Ternary alloy on the stacked honeycomb lattice: how to share the energy among clusters

The infinite stacked honeycomb lattice consists of the integer points (x, y, z) with x − y not divisible by 3, with metric R² = x² + xy + y² + 2z². Each site holds an atom X, Y or Z. An X or Y has the energy −μ, and a pair of them has V, labelled by its symmetry class and species. Z has no energy.

class | R² | example | pairs per site
1 | 1 | (1,0,0) to (0,1,0) | 3/2
2 | 2 | (1,0,0) to (1,0,1) | 1

Bound the ground-state energy per site, E₀, for (V₁_XX, V₁_YY, V₁_XY, V₂_XX, V₂_YY, V₂_XY, μ_X, μ_Y) = (10, −1, 4, −4, 5, −5, 1, 2), (6, 4, 5, 2, 1, 1, 11, 2) and (4, 2, −1, 1, 1, 2, 4, 1).

With θ and P the fractions of sites and of ordered pairs that hold those species, the energy per site is E = (3/2)V₁_XX P₁_XX + (3/2)V₁_YY P₁_YY + 3V₁_XY P₁_XY + V₂_XX P₂_XX + V₂_YY P₂_YY + 2V₂_XY P₂_XY − μ_X θ_X − μ_Y θ_Y. If a cluster's energy ε averages to E over its symmetry images, then E₀ ≥ min ε. Equal shares divide each coefficient by the number of such terms in the cluster. Optimized shares, from a linear program, move weight between terms that are congruent under the lattice's symmetries. Consistent marginals also allow differences of congruent products that are not in H, which average to zero too. Every bound is checked exactly on all states. The clusters need not be nested, and a site's letter also stands for its value.

sites | cluster | terms in θ_X, θ_Y, P₁_XX, P₁_YY, P₁_XY, P₂_XX, P₂_YY, P₂_XY | states up to symmetry
4 | a (1,0,0), b (0,1,0), c (1,0,1), d (0,1,1) | 4, 4, 2, 2, 4, 2, 2, 4 | 27
5 | a (1,−1,0), b (1,0,0), c (2,0,0), d (0,1,0), e (1,0,1) | 5, 5, 3, 3, 6, 1, 1, 2 | 90
6 | a (1,0,0), b (0,1,0), c (1,0,1), d (0,1,1), e (1,0,2), f (0,1,2) | 6, 6, 3, 3, 6, 4, 4, 8 | 216
8 | a (1,−1,0), b (1,0,0), c (2,0,0), d (0,1,0), e (1,−1,1), f (1,0,1), g (2,0,1), k (0,1,1) | 8, 8, 6, 6, 12, 4, 4, 8 | 771

The 4-site cluster can be checked by hand. The table below lists its states up to symmetry, with their sums of the terms in θ_X, θ_Y, P₁_XX, P₁_YY, P₁_XY, P₂_XX, P₂_YY, P₂_XY, and their energies.
For (10, −1, 4, −4, 5, −5, 1, 2), equal shares for (θ_X, θ_Y, P₁_XX, P₁_YY, P₁_XY, P₂_XX, P₂_YY, P₂_XY) are (−1/4, −1/2, 15/2, −3/4, 3, −2, 5/2, −5/2), which gives ε₁ ≥ −9/2.
For (6, 4, 5, 2, 1, 1, 11, 2), equal shares are (−11/4, −1/2, 9/2, 3, 15/4, 1, 1/2, 1/2), which gives ε₂ ≥ −11/2.
For (4, 2, −1, 1, 1, 2, 4, 1), equal shares are (−1, −1/4, 3, 3/2, −3/4, 1/2, 1/2, 1), which gives ε₃ ≥ −3.

abcd | sums of its terms | 4ε₁ | 4ε₂ | 4ε₃
ZZZZ | 0, 0, 0, 0, 0, 0, 0, 0 | 0 | 0 | 0
ZZZX | 1, 0, 0, 0, 0, 0, 0, 0 | −1 | −11 | −4
ZZZY | 0, 1, 0, 0, 0, 0, 0, 0 | −2 | −2 | −1
ZZXX | 2, 0, 1, 0, 0, 0, 0, 0 | 28 | −4 | 4
ZZXY | 1, 1, 0, 0, 1, 0, 0, 0 | 9 | 2 | −8
ZZYY | 0, 2, 0, 1, 0, 0, 0, 0 | −7 | 8 | 4
ZXZX | 2, 0, 0, 0, 0, 1, 0, 0 | −10 | −18 | −6
ZXZY | 1, 1, 0, 0, 0, 0, 0, 1 | −13 | −11 | −1
ZXXZ | 2, 0, 0, 0, 0, 0, 0, 0 | −2 | −22 | −8
ZXXX | 3, 0, 1, 0, 0, 1, 0, 0 | 19 | −11 | 2
ZXXY | 2, 1, 0, 0, 1, 0, 0, 1 | −2 | −7 | −8
ZXYZ | 1, 1, 0, 0, 0, 0, 0, 0 | −3 | −13 | −5
ZXYX | 2, 1, 0, 0, 1, 1, 0, 0 | 0 | −5 | −10
ZXYY | 1, 2, 0, 1, 0, 0, 0, 1 | −18 | −1 | 4
ZYZY | 0, 2, 0, 0, 0, 0, 1, 0 | 6 | −2 | 0
ZYXX | 2, 1, 1, 0, 0, 0, 0, 1 | 16 | −4 | 7
ZYXY | 1, 2, 0, 0, 1, 0, 1, 0 | 17 | 2 | −7
ZYYZ | 0, 2, 0, 0, 0, 0, 0, 0 | −4 | −4 | −2
ZYYX | 1, 2, 0, 0, 1, 0, 0, 1 | −3 | 2 | −5
ZYYY | 0, 3, 0, 1, 0, 0, 1, 0 | 1 | 8 | 5
XXXX | 4, 0, 2, 0, 0, 2, 0, 0 | 40 | 0 | 12
XXXY | 3, 1, 1, 0, 1, 1, 0, 1 | 19 | 4 | 2
XXYY | 2, 2, 1, 1, 0, 0, 0, 2 | 1 | 8 | 16
XYXY | 2, 2, 0, 0, 2, 1, 1, 0 | 20 | 10 | −12
XYYX | 2, 2, 0, 0, 2, 0, 0, 2 | −2 | 8 | −8
XYYY | 1, 3, 0, 1, 1, 0, 1, 1 | 2 | 14 | 2
YYYY | 0, 4, 0, 2, 0, 0, 2, 0 | 6 | 20 | 12

For (10, −1, 4, −4, 5, −5, 1, 2), take species X where 2x − 2y + 3z ≡ 2 mod 6; species Z for 4; otherwise species Y (4-site cell). Its moments (θ_X, θ_Y, P₁_XX, P₁_YY, P₁_XY, P₂_XX, P₂_YY, P₂_XY) are (1/4, 1/2, 0, 1/2, 0, 0, 0, 1/4), so E₀ ≤ −9/2. The table gives a lowest state of each cluster under equal shares, and its lower bounds. Gaps, in brackets, are relative to the ordering energy (a uniformly random configuration’s energy minus this one’s), 5/6 + 9/2 = 16/3. An entry “same” repeats the bound to its left.

sites | lowest state | equal | optimized | marginals
4 | ZXYY | −9/2 | same | same
5 | YYYYX | −83/10 (71%) | −29/6 (6.3%) | −9/2
6 | YYZXYY | −5 (9.4%) | −9/2 | same
8 | XZXXYYYY | −47/8 (26%) | −9/2 | same

So E₀ = −9/2. On 5 sites equal shares pick YYYYX, which, averaged over the cluster's symmetries, gives ⟨aˣ⟩ = 0 but ⟨eˣ⟩ = 1 (aˣ is 1 if a holds X, and otherwise 0), although these are congruent. On 5 sites optimized shares still allow ZXZZY (1/3), XZXXZ (1/3) and YYYYX (1/3), which give ⟨aʸeˣ⟩ = 1/3 but ⟨aˣeʸ⟩ = 0.

For (6, 4, 5, 2, 1, 1, 11, 2), take species X where 2x − 2y + 3z ≡ 1, 2 mod 6; otherwise species Z (4-site cell). Its moments are (1/2, 0, 0, 0, 0, 0, 0, 0), so E₀ ≤ −11/2. Gaps, in brackets, are relative to the ordering energy, −4/9 + 11/2 = 91/18. Consistent marginals gain nothing over optimized shares on these clusters.

sites | lowest state | equal | optimized
4 | ZXXZ | −11/2 | same
5 | XZXXX | −44/5 (65%) | −11/2
6 | ZXXZZX | −11/2 | same
8 | XZXXXZXX | −27/4 (25%) | −11/2

So E₀ = −11/2. On 5 sites equal shares pick XZXXX, which gives ⟨bˣ⟩ = 0 but ⟨eˣ⟩ = 1.

For (4, 2, −1, 1, 1, 2, 4, 1), take species Y where x − y ≡ 1 mod 3; otherwise species X (2-site cell). Its moments are (1/2, 1/2, 0, 0, 1/2, 1/2, 1/2, 0), so E₀ ≤ −3. Gaps, in brackets, are relative to the ordering energy, −1/3 + 3 = 8/3. Consistent marginals gain nothing over optimized shares on these clusters.

sites | lowest state | equal | optimized
4 | XYXY | −3 | same
5 | XYXXZ | −41/10 (41%) | −3
6 | XYXYXY | −3 | same
8 | XYXXXYXX | −15/4 (28%) | −3

So E₀ = −3. On 5 sites equal shares pick XYXXZ, which gives ⟨bʸ⟩ = 1 but ⟨eʸ⟩ = 0.

The linear programs for the two largest clusters took 0.09 s on 6 sites and 0.3 s on 8 sites.